Three-index conditions on a few orbitals: Cl₃⁺, (14e, 9o)

The model geometry is C2v, with these bond lengths in Å: Cl1–Cl2, Cl2–Cl3 2.03. Angle: Cl1–Cl2–Cl3 109°. H is the Coulomb Hamiltonian of 14 electrons in the 9 natural orbitals of a ¹A₁ CASSCF/cc-pVDZ solution, with 18 inner orbitals (9 a₁, 1 a₂, 2 b₁, 6 b₂) kept full. This finite model is defined by its integrals in double precision, and its lower bounds say nothing about the continuum.

Orbitals (C2v labels; main atomic weights):
1 (b₁): π(Cl–Cl); Cl2 3p 68%, Cl1/Cl3 3p 31%
2 (a₂): nonbonding π; Cl1/Cl3 3p 100%
3 (b₁): π*(Cl–Cl); Cl1/Cl3 3p 69%, Cl2 3p 31%
4 (b₂): nonbonding; Cl1/Cl3 3p 95%
5 (a₁): nonbonding; Cl1/Cl3 3p 80%, Cl2 3s 15%
6 (a₁): σ(Cl–Cl); Cl2 3p 58%, Cl1/Cl3 3p 38%
7 (b₂): σ(Cl–Cl); Cl1/Cl3 3p 50%, Cl2 3p 45%
8 (a₁): σ*(Cl–Cl); Cl1/Cl3 3p 60%, Cl2 3p 28%
9 (b₂): σ*(Cl–Cl); Cl1/Cl3 3p 54%, Cl2 3p 41%

The determinant Φ with occupations |222222200⟩ lies at −1378.0301 hartree. E is H's lowest singlet eigenvalue, in millihartree (mEh) from there, and −E will be called the correlation energy. On which orbitals must T1 and T2′ be imposed to mend the DQG lower bound?

Energy bounds are rounded outwards (lower ones down, upper ones up). The gaps and percentages that follow come from the printed numbers.

⟨H⟩ is linear in the one- and two-electron density matrices (the moments), so its minimum under conditions that every state obeys is a lower bound, here certified in interval arithmetic. The minimizing moments are called the optimum. With annihilators a, occupations n = a†a and their total N, ⟨B†B⟩ ≥ 0 for any linear combination B of monomials aa (D), a†a† (Q) or a†a (G). For aaa (T1) or a†aa (T2), the three-electron terms cancel in ⟨B†B + BB†⟩ ≥ 0. T2′ is ⟨B†B + CC†⟩ ≥ 0, where C is of type a†aa and B adds single annihilators to it. The moments are spin-invariant, and obey the sum rules ⟨X(N − 14)⟩ = ⟨XS_z⟩ = 0 for X = 1 or a†a.

Full CI (151 ¹A₁ functions) gives a state Ψ with the leading weights |222222200⟩ 0.938, |222221111⟩ 0.020, |222220220⟩ 0.0097, |222222002⟩ 0.0080, |222222020⟩ 0.0053, |222212111⟩ 0.0029 and occupations 1.999, 1.998, 1.996, 1.993, 1.992, 1.949, 1.947, 0.068, 0.058. Ψ proves E ≤ −56.4248 and is numerically exact, so a lower bound's gap to that is its own slack. DQG gives E ≥ −59.22 in 0.3 s, a gap of 2.7952 mEh, or 5.0% of the correlation energy.

Restricted to k orbitals, T1 and T2′ are matrices with one row for each operator, or k(2k² − k + 1) spin-adapted rows. The DQG optimum, with (uncertified) occupations 1.999, 1.998, 1.995, 1.989, 1.989, 1.945, 1.944, 0.076, 0.065, violates them by over 10⁻⁵ on 0 of the 36 pairs, 10 of the 84 triples and 49 of the 126 quadruples of orbitals. An eigenvalue is the least value of a condition's mean square over B with coefficients of norm 1. Each line below adds the conditions on one of the most violated sets to DQG, or on all sets of a size at once, as separate matrices.
orbitals | rows | lowest eigenvalue | E ≥ | DQG gap closed
{5,6,7} | 48 | −0.00047 | −59.22 | 0%
{2,3,7} | 48 | −0.00015 | −59.22 | 0%
{1,3,5} | 48 | −0.00010 | −59.22 | 0%
{6,7,8,9} | 116 | −0.0051 | −58.81 | 15%
{5,6,7,9} | 116 | −0.0012 | −59.20 | 0.7%
{4,5,6,7} | 116 | −0.00084 | −59.21 | 0.4%
{4,6,7,9} | 116 | −0.00080 | −59.21 | 0.4%
all pairs | 504 | – | −59.22 | 0%
all triples | 4032 | – | −59.21 | 0.4%

Now grow the best of those quadruples, 6, 7 [σ(Cl–Cl)] and 8, 9 [σ*(Cl–Cl)], by adding each time the orbital that exposes the lowest eigenvalue. The DQG optimum violates T1 on the set. Take B₁ = a₉↓a₉↑a₆↑, B₂ = a₉↑a₈↓a₇↑, B₃ = a₉↓a₈↑a₇↑ and B₄ = a₉↓a₇↑a₆↑ (braces are anticommutators).
rounded mean of | Ψ | DQG
{B₁†, B₁} = n₆↑n₉↑n₉↓ + (1−n₆↑)(1−n₉↑)(1−n₉↓) = 1 − n₆↑ − n₉↑ − n₉↓ + n₆↑n₉↑ + n₆↑n₉↓ + n₉↑n₉↓ | 0.02133 | 0.02860
{B₂†, B₂} = n₇↑n₈↓n₉↑ + (1−n₇↑)(1−n₈↓)(1−n₉↑) | 0.01116 | 0.01050
{B₃†, B₃} = n₇↑n₈↑n₉↓ + (1−n₇↑)(1−n₈↑)(1−n₉↓) | 0.01266 | 0.00996
{B₄†, B₄} = n₆↑n₇↑n₉↓ + (1−n₆↑)(1−n₇↑)(1−n₉↓) | 0.00596 | 0.00581
{B₁†, B₂} = −[n₉↑ + (1−n₉↑)]a†₆↑a†₉↓a₈↓a₇↑ = −a†₆↑a†₉↓a₈↓a₇↑ | −0.01206 | −0.01461
{B₁†, B₃} = [n₉↓ + (1−n₉↓)]a†₆↑a†₉↑a₈↑a₇↑ = a†₆↑a†₉↑a₈↑a₇↑ | 0.01440 | 0.01566
{B₁†, B₄} = [n₆↑n₉↓ − (1−n₆↑)(1−n₉↓)]a†₉↑a₇↑ = −(1 − n₆↑ − n₉↓)a†₉↑a₇↑ | 0.00084 | 0.00163
{B₂†, B₃} = [n₇↑ + (1−n₇↑)]a†₈↓a†₉↑a₉↓a₈↑ = a†₈↓a†₉↑a₉↓a₈↑ | −0.00975 | −0.00616
{B₂†, B₄} = −[n₇↑ + (1−n₇↑)]a†₈↓a†₉↑a₉↓a₆↑ = −a†₈↓a†₉↑a₉↓a₆↑ | −0.00037 | 0.00064
{B₃†, B₄} = −[n₇↑n₉↓ − (1−n₇↑)(1−n₉↓)]a†₈↑a₆↑ = (1 − n₇↑ − n₉↓)a†₈↑a₆↑ | 0.00076 | −0.00030
For B = 4B₁ + 3B₂ − 4B₃ − B₄, the last column gives ⟨B†B + BB†⟩ = 16×0.02860 + 9×0.01050 + 16×0.00996 + 0.00581 − 24×0.01461 − 32×0.01566 − 8×0.00163 + 24×0.00616 − 6×0.00064 − 8×0.00030 = −0.00593, against 0.13558 in Ψ.
The DQG optimum violates T2′ on the set. Take B₁ = a†₆↓a₈↑a₇↑, B₂ = a†₆↓a₉↑a₆↑ and B₃ = a†₇↓a₈↑a₆↑.
rounded mean of | Ψ | DQG
{B₁†, B₁} = (1−n₆↓)n₇↑n₈↑ + n₆↓(1−n₇↑)(1−n₈↑) = n₆↓ − n₆↓n₇↑ − n₆↓n₈↑ + n₇↑n₈↑ | 0.0189 | 0.0247
{B₂†, B₂} = n₆↑(1−n₆↓)n₉↑ + (1−n₆↑)n₆↓(1−n₉↑) | 0.0125 | 0.0096
{B₃†, B₃} = n₆↑(1−n₇↓)n₈↑ + (1−n₆↑)n₇↓(1−n₈↑) | 0.0097 | 0.0086
{B₁†, B₂} = [(1−n₆↓) + n₆↓]a†₇↑a†₈↑a₉↑a₆↑ = a†₇↑a†₈↑a₉↑a₆↑ | 0.0144 | 0.0157
{B₁†, B₃} = −[n₈↑ + (1−n₈↑)]a†₇↑a†₇↓a₆↓a₆↑ = −a†₇↑a†₇↓a₆↓a₆↑ | −0.0118 | −0.0133
{B₂†, B₃} = −[n₆↑ + (1−n₆↑)]a†₇↓a†₉↑a₈↑a₆↓ = −a†₇↓a†₉↑a₈↑a₆↓ | −0.0083 | −0.0046
For B = B₁ − B₂ + B₃, the last column gives ⟨B†B + BB†⟩ = 0.0247 + 0.0096 + 0.0086 − 2×0.0157 − 2×0.0133 + 2×0.0046 = −0.0059, against 0.0053 in Ψ. With 116 rows on {6,7,8,9} (0.3 s), E ≥ −58.81: 15% of the DQG gap is closed.

Adding orbital 1, 2, 3, 4 or 5 would expose an eigenvalue of −0.00042, −0.00026, −0.00023, −0.0023 or −0.0019, so 4 [nonbonding] is next. The previous optimum violates T2′ on the enlarged set. Take B₁ = a†₄↓a₉↑a₆↑, B₂ = a†₄↓a₈↑a₇↑, B₃ = a†₇↓a₈↑a₇↑ and B₄ = a†₆↓a₉↑a₇↑, with {B₁†, B₃} = 0.
rounded mean of | Ψ | optimum
{B₁†, B₁} = (1−n₄↓)n₆↑n₉↑ + n₄↓(1−n₆↑)(1−n₉↑) = n₄↓ − n₄↓n₆↑ − n₄↓n₉↑ + n₆↑n₉↑ | 0.01614 | 0.01746
{B₂†, B₂} = (1−n₄↓)n₇↑n₈↑ + n₄↓(1−n₇↑)(1−n₈↑) | 0.01487 | 0.01505
{B₃†, B₃} = n₇↑(1−n₇↓)n₈↑ + (1−n₇↑)n₇↓(1−n₈↑) | 0.01240 | 0.01173
{B₄†, B₄} = (1−n₆↓)n₇↑n₉↑ + n₆↓(1−n₇↑)(1−n₉↑) | 0.00990 | 0.00897
{B₁†, B₂} = [(1−n₄↓) + n₄↓]a†₆↑a†₉↑a₈↑a₇↑ = a†₆↑a†₉↑a₈↑a₇↑ | 0.01440 | 0.01530
{B₁†, B₄} = [n₉↑ + (1−n₉↑)]a†₆↑a†₆↓a₇↑a₄↓ = a†₆↑a†₆↓a₇↑a₄↓ | −0.00144 | −0.00207
{B₂†, B₃} = −[n₇↑n₈↑ − (1−n₇↑)(1−n₈↑)]a†₇↓a₄↓ = (1 − n₇↑ − n₈↑)a†₇↓a₄↓ | 0.00142 | 0.00210
{B₂†, B₄} = −[n₇↑ + (1−n₇↑)]a†₆↓a†₈↑a₉↑a₄↓ = −a†₆↓a†₈↑a₉↑a₄↓ | −0.00024 | −0.00027
{B₃†, B₄} = −[n₇↑ + (1−n₇↑)]a†₆↓a†₈↑a₉↑a₇↓ = −a†₆↓a†₈↑a₉↑a₇↓ | −0.00831 | −0.00745
For B = 2B₁ − 2B₂ + B₃ + B₄, the last column gives ⟨B†B + BB†⟩ = 4×0.01746 + 4×0.01505 + 0.01173 + 0.00897 − 8×0.01530 − 4×0.00207 − 4×0.00210 + 4×0.00027 − 2×0.00745 = −0.00216, against 0.00404 in Ψ. With 230 rows on {4,6,7,8,9} (0.3 s), E ≥ −58.48: 26% of the DQG gap is closed.

Adding orbital 1, 2, 3 or 5 would expose an eigenvalue of −0.00034, −0.00027, −0.00024 or −0.0026, so 5 [nonbonding] is next. The previous optimum violates T2′ on the enlarged set. Take B₁ = a†₅↓a₉↑a₆↑, B₂ = a†₅↓a₈↑a₇↑, B₃ = a†₇↓a₈↑a₅↑ and B₄ = a†₆↓a₉↑a₆↑, with {B₁†, B₃} = {B₂†, B₄} = {B₃†, B₄} = 0.
rounded mean of | Ψ | optimum
{B₁†, B₁} = (1−n₅↓)n₆↑n₉↑ + n₅↓(1−n₆↑)(1−n₉↑) = n₅↓ − n₅↓n₆↑ − n₅↓n₉↑ + n₆↑n₉↑ | 0.016622 | 0.017398
{B₂†, B₂} = (1−n₅↓)n₇↑n₈↑ + n₅↓(1−n₇↑)(1−n₈↑) | 0.014588 | 0.015187
{B₃†, B₃} = n₅↑(1−n₇↓)n₈↑ + (1−n₅↑)n₇↓(1−n₈↑) | 0.013549 | 0.014117
{B₄†, B₄} = n₆↑(1−n₆↓)n₉↑ + (1−n₆↑)n₆↓(1−n₉↑) | 0.012458 | 0.013090
{B₁†, B₂} = [(1−n₅↓) + n₅↓]a†₆↑a†₉↑a₈↑a₇↑ = a†₆↑a†₉↑a₈↑a₇↑ | 0.014402 | 0.015041
{B₁†, B₄} = −[n₆↑n₉↑ − (1−n₆↑)(1−n₉↑)]a†₆↓a₅↓ = (1 − n₆↑ − n₉↑)a†₆↓a₅↓ | −0.001751 | −0.002993
{B₂†, B₃} = −[n₈↑ + (1−n₈↑)]a†₇↑a†₇↓a₅↓a₅↑ = −a†₇↑a†₇↓a₅↓a₅↑ | −0.003847 | −0.004984
For B = 8B₁ − 9B₂ − 3B₃ + 2B₄, the last column gives ⟨B†B + BB†⟩ = 64×0.017398 + 81×0.015187 + 9×0.014117 + 4×0.013090 − 144×0.015041 − 32×0.002993 − 54×0.004984 = −0.007784, against 0.079551 in Ψ. With 402 rows on {4,5,6,7,8,9} (0.7 s), E ≥ −57.528: 61% of the DQG gap is closed.

Adding orbital 1, 2 or 3 would expose an eigenvalue of −0.00029, −0.00035 or −0.00041, so 3 [π*(Cl–Cl)] is next. With 644 rows on {3,4,5,6,7,8,9} (0.9 s), E ≥ −57.412: 65% of the DQG gap is closed.

Adding orbital 1 or 2 would expose an eigenvalue of −0.00068 or −0.0013, so 2 [nonbonding π] is next. The previous optimum violates T2′ on the enlarged set. Take B₁ = a†₂↓a₉↑a₃↑, B₂ = a†₃↓a₉↑a₂↑, B₃ = a†₂↓a₈↑a₂↑ and B₄ = a†₃↓a₈↑a₃↑.
rounded mean of | Ψ | optimum
{B₁†, B₁} = (1−n₂↓)n₃↑n₉↑ + n₂↓(1−n₃↑)(1−n₉↑) = n₂↓ − n₂↓n₃↑ − n₂↓n₉↑ + n₃↑n₉↑ | 0.000995 | 0.001893
{B₂†, B₂} = n₂↑(1−n₃↓)n₉↑ + (1−n₂↑)n₃↓(1−n₉↑) | 0.000751 | 0.001331
{B₃†, B₃} = n₂↑(1−n₂↓)n₈↑ + (1−n₂↑)n₂↓(1−n₈↑) | 0.000568 | 0.000975
{B₄†, B₄} = n₃↑(1−n₃↓)n₈↑ + (1−n₃↑)n₃↓(1−n₈↑) | 0.000566 | 0.000969
{B₁†, B₂} = −[n₉↑ + (1−n₉↑)]a†₃↑a†₃↓a₂↓a₂↑ = −a†₃↑a†₃↓a₂↓a₂↑ | −0.000740 | −0.001083
{B₁†, B₃} = [(1−n₂↓) + n₂↓]a†₃↑a†₉↑a₈↑a₂↑ = a†₃↑a†₉↑a₈↑a₂↑ | −0.000626 | −0.000743
{B₁†, B₄} = −[n₃↑ + (1−n₃↑)]a†₃↓a†₉↑a₈↑a₂↓ = −a†₃↓a†₉↑a₈↑a₂↓ | 0.000653 | 0.001025
{B₂†, B₃} = −[n₂↑ + (1−n₂↑)]a†₂↓a†₉↑a₈↑a₃↓ = −a†₂↓a†₉↑a₈↑a₃↓ | 0.000561 | 0.001040
{B₂†, B₄} = [(1−n₃↓) + n₃↓]a†₂↑a†₉↑a₈↑a₃↑ = a†₂↑a†₉↑a₈↑a₃↑ | −0.000583 | −0.000739
{B₃†, B₄} = [n₈↑ + (1−n₈↑)]a†₂↑a†₃↓a₃↑a₂↓ = a†₂↑a†₃↓a₃↑a₂↓ | −0.000521 | −0.000789
For B = B₁ + 2B₂ − 3B₃ − 2B₄, the last column gives ⟨B†B + BB†⟩ = 0.001893 + 4×0.001331 + 9×0.000975 + 4×0.000969 − 4×0.001083 + 6×0.000743 − 4×0.001025 − 12×0.001040 + 8×0.000739 − 12×0.000789 = −0.000142, against 0.001239 in Ψ. With 968 rows on {2,3,4,5,6,7,8,9} (2.2 s), E ≥ −57.029: 78% of the DQG gap is closed.

Orbital 1 [π(Cl–Cl)] comes last. The previous optimum violates T2′ on the enlarged set. Take B₁ = a†₈↓a₃↑a₁↑, B₂ = a†₂↓a₉↑a₁↑ and B₃ = a†₁↓a₈↑a₁↑.
rounded mean of | Ψ | optimum
{B₁†, B₁} = n₁↑n₃↑(1−n₈↓) + (1−n₁↑)(1−n₃↑)n₈↓ = n₈↓ + n₁↑n₃↑ − n₁↑n₈↓ − n₃↑n₈↓ | 0.96532 | 0.96368
{B₂†, B₂} = n₁↑(1−n₂↓)n₉↑ + (1−n₁↑)n₂↓(1−n₉↑) | 0.00063 | 0.00071
{B₃†, B₃} = n₁↑(1−n₁↓)n₈↑ + (1−n₁↑)n₁↓(1−n₈↑) | 0.00008 | 0.00027
{B₁†, B₂} = −[n₁↑ + (1−n₁↑)]a†₂↓a†₃↑a₉↑a₈↓ = −a†₂↓a†₃↑a₉↑a₈↓ | 0.01598 | 0.01635
{B₁†, B₃} = [n₁↑ + (1−n₁↑)]a†₁↓a†₃↑a₈↓a₈↑ = a†₁↓a†₃↑a₈↓a₈↑ | 0.00278 | 0.00723
{B₂†, B₃} = −[n₁↑ + (1−n₁↑)]a†₁↓a†₉↑a₈↑a₂↓ = −a†₁↓a†₉↑a₈↑a₂↓ | −0.00008 | −0.00025
For B = B₁ − 29B₂ − 38B₃, the last column gives ⟨B†B + BB†⟩ = 0.96368 + 841×0.00071 + 1444×0.00027 − 58×0.01635 − 76×0.00723 − 2204×0.00025 = −0.09811, against 0.29623 in Ψ. With 1,386 rows on {1,2,3,4,5,6,7,8,9} (4.8 s), E ≥ −56.5831: 94% of the DQG gap is closed, and 0.1583 mEh (0.28% of the correlation energy) is left.

Leaving one orbital out loses part of the full gain, from DQG to T1 and T2′ on all orbitals:
orbital | occupation in Ψ | E ≥ | share of the full gain lost
1 [π(Cl–Cl)] | 1.999 | −57.029 | 17%
2 [nonbonding π] | 1.998 | −57.108 | 20%
3 [π*(Cl–Cl)] | 1.996 | −57.263 | 26%
4 [nonbonding] | 1.993 | −58.049 | 56%
5 [nonbonding] | 1.992 | −58.147 | 59%
6 [σ(Cl–Cl)] | 1.949 | −58.98 | 91%
7 [σ(Cl–Cl)] | 1.947 | −59.02 | 92%
8 [σ*(Cl–Cl)] | 0.068 | −58.99 | 91%
9 [σ*(Cl–Cl)] | 0.058 | −59.05 | 94%

So 6 of the 9 orbitals, with 29% of the rows, bring 64% of what all 9 gain.